Band minimum with anisotropic spin–orbit coupling, in a square lattice with plane group p4mm

A spin-½ particle in the infinite plane has H = p² + 0.6 p₁σy − 0.3 p₂σx + V, where p₁ and p₂ are the components of −i∇ along ∇x and across it (on the side of ∇y), and

V = 0.5 C₁ + 0.8 C₂ − 0.3 C₃
C₁ = cos x + cos y
C₂ = cos x cos y
C₃ = cos 3x + cos 3y

Lengths are in units of a/2π and energies of (2πħ/a)²/2m, for a square of side a. Reciprocal vectors G = (h, j) have integer entries, and |G|² = h² + j². Bound its least energy E₁ over all Bloch vectors.

Bounds are rounded outwards (lower ones down, upper ones up), and squared distances are rounded up. Percentages come from the printed numbers.

Term by term V ≥ −(0.5×2 + 0.8×1 + 0.3×2) = −2.4, and subdividing the cell proves V ≥ v = −0.947. First bound E₀, the least energy of p² + V, whose eigenfunction is positive and so fully symmetric.

function | t = p² | mean square
f₁ = 1 | 0 | 1
f₂ = cos x + cos y | 1 | 1
f₃ = cos x cos y | 2 | 1/4
f₄ = cos 2x + cos 2y | 4 | 1
f₅ = cos 2x cos y + cos x cos 2y | 5 | 1/2
f₆ = cos 3x + cos 3y | 9 | 1
f₇ = cos 3x cos y + cos x cos 3y | 10 | 1/2
f₈ = cos 4x + cos 4y | 16 | 1

C₁f₁ = f₂
C₂f₁ = f₃
C₃f₁ = f₆
Vf₁ = 0.5 f₂ + 0.8 f₃ − 0.3 f₆
C₁f₂ = f₁ + 2 f₃ + (1/2) f₄
C₂f₂ = (1/2) f₂ + (1/2) f₅
C₃f₂ = (1/2) f₄ + f₇ + (1/2) f₈
Vf₂ = 0.5 f₁ + 0.4 f₂ + f₃ + 0.1 f₄ + 0.4 f₅ − 0.3 f₇ − 0.15 f₈

Orthogonal to f₁ and f₂, p² + V ≥ t + v ≥ 2 − 0.947 = 1.053. So E = −0.221 is a lower bound if the Schur complement of p² + V − E on f₁ and f₂ is nonnegative. Each other function lowers that by at most the product of its couplings over t + v − E, which leaves [[a, b], [b, c]], with
a = 0.221 − 0.16/1.274 − 0.09/8.274 ≥ 0.0845
c = 1.621 − 0.25/1.274 − 0.01/3.274 − 0.08/4.274 − 0.045/9.274 − 0.0225/15.274 ≥ 1.3966
|b| = |0.5 − 0.2/1.274| ≤ 0.3431
As a > 0 and ac ≥ b², E₀ ≥ −0.221. From above, f₁ + u f₂ has energy (u + 1.4 u²)/(1 + u²), and u = −0.32 gives E₀ ≤ −0.160. More functions give −0.19845 ≤ E₀ ≤ −0.19844.

Without V the least energy is min [p² − 0.6 |p|] = −0.09, so E₁ ≥ −1.0370. Multiplying the minimizing spinor plane wave by that eigenfunction gives E₁ ≤ E₀ − 0.09 ≤ −0.2884. Completing squares, H = (p₁ + 0.3σy)² + (p₂ − 0.15σx)² − 0.1125 + V. A gauge field, even a matrix one, can't bring the kinetic energy below that of the spinor's modulus, so this diamagnetic inequality gives E₁ ≥ E₀ − 0.1125 ≥ −0.3110. Or give a share s of p² to the spin terms and the rest to V, and add the two parts' least energies. These rows include the best of s = 0.1, 0.2, …, 0.9:

s | spin part ≥ | lattice part ≥ | E₁ ≥
0.4 | −0.2250 | −0.2552 | −0.4802
0.6 | −0.1500 | −0.2994 | −0.4494
0.8 | −0.1125 | −0.3750 | −0.4875

V's symmetries that keep the two axes, with the spin turned to match, and time reversal leave 1/4 of the zone, a quadrilateral with corners Γ = (0, 0), X = (1/2, 0), X′ = (0, 1/2) and M = (1/2, 1/2). Keep 138 spinor waves, and use H ≥ p² − 0.6 |p| − 0.947 on the rest, with |p| ≥ |G| − max |k|, in a Schur complement at energy 0.5, to get a lower matrix. Cut the domain into cells, and let μ be the lower matrix's least eigenvalue at k, which is at most the lowest band there. For any point c, μ − |k − c|² is concave in k, so its least value at the corners bounds the whole cell. With rounded entries, eight triangles give E₁ ≥ −0.2930:

corners | μ there | c | squared distance to c | least difference
Γ, X′, (1/4, 1/4) | −0.2177, −0.1331, −0.2567 | (0.16, 0.17) | 0.0545, 0.1345, 0.0145 | −0.2722
Γ, (1/4, 0), (1/4, 1/4) | −0.2177, −0.2891, −0.2567 | (0.25, 0.06) | 0.0661, 0.0036, 0.0361 | −0.2928
(1/4, 0), (3/8, 0), (3/8, 1/8) | −0.2891, −0.2862, −0.2783 | (0.3, 0.03) | 0.0034, 0.0066, 0.0147 | −0.2930
(1/4, 0), (3/8, 1/8), (1/4, 1/8) | −0.2891, −0.2783, −0.2813 | (0.29, 0.04) | 0.0032, 0.0145, 0.0089 | −0.2928
(1/4, 1/8), (3/8, 1/8), (1/4, 1/4) | −0.2813, −0.2783, −0.2567 | (0.3, 0.12) | 0.0026, 0.0057, 0.0194 | −0.2840
(1/4, 1/4), X′, M | −0.2567, −0.1331, −0.1403 | (0.26, 0.26) | 0.0002, 0.1252, 0.1152 | −0.2583
(1/4, 1/4), X, M | −0.2567, −0.2571, −0.1403 | (0.38, 0.13) | 0.0313, 0.0313, 0.1513 | −0.2916
(3/8, 0), X, (3/8, 1/8) | −0.2862, −0.2571, −0.2783 | (0.38, 0.03) | 0.0010, 0.0153, 0.0091 | −0.2874

Ritz's value at about (0.301, 0), found by the bisection below, gives E₁ ≤ −0.291128. The slack is the distance to the best upper bound, as a share of E₀ − E₁ ≈ 0.0927. Now bisect the worst cell repeatedly, each half keeping its parent's bound if that is better. Here the corner values and distances aren't rounded.

method | E₁ ≥ | slack | time
diamagnetic | −0.3110 | 21% | –
sharing, s = 0.6 | −0.4494 | 171% | –
two triangles | −0.3192 | 30% | 39 ms
eight triangles | −0.2927 | 1.7% | 0.2 s
30 triangles | −0.291135 | 0.0076% | 0.9 s

So −0.291135 ≤ E₁ ≤ −0.291128. At Γ the band is at least −0.2177, so the minimum isn't there. The spin terms gain between 1.02 and 1.03 times what they do without V. At other couplings:

spin–orbit terms times | E₀ − E₁ | without V | a near-best k
0.5 | [0.0232, 0.0233] | 0.0225 | (0.15, 0)
1 | [0.0926, 0.0927] | 0.0900 | (0.30, 0)
1.5 | [0.2125, 0.2126] | 0.2025 | (0.50, 0.10)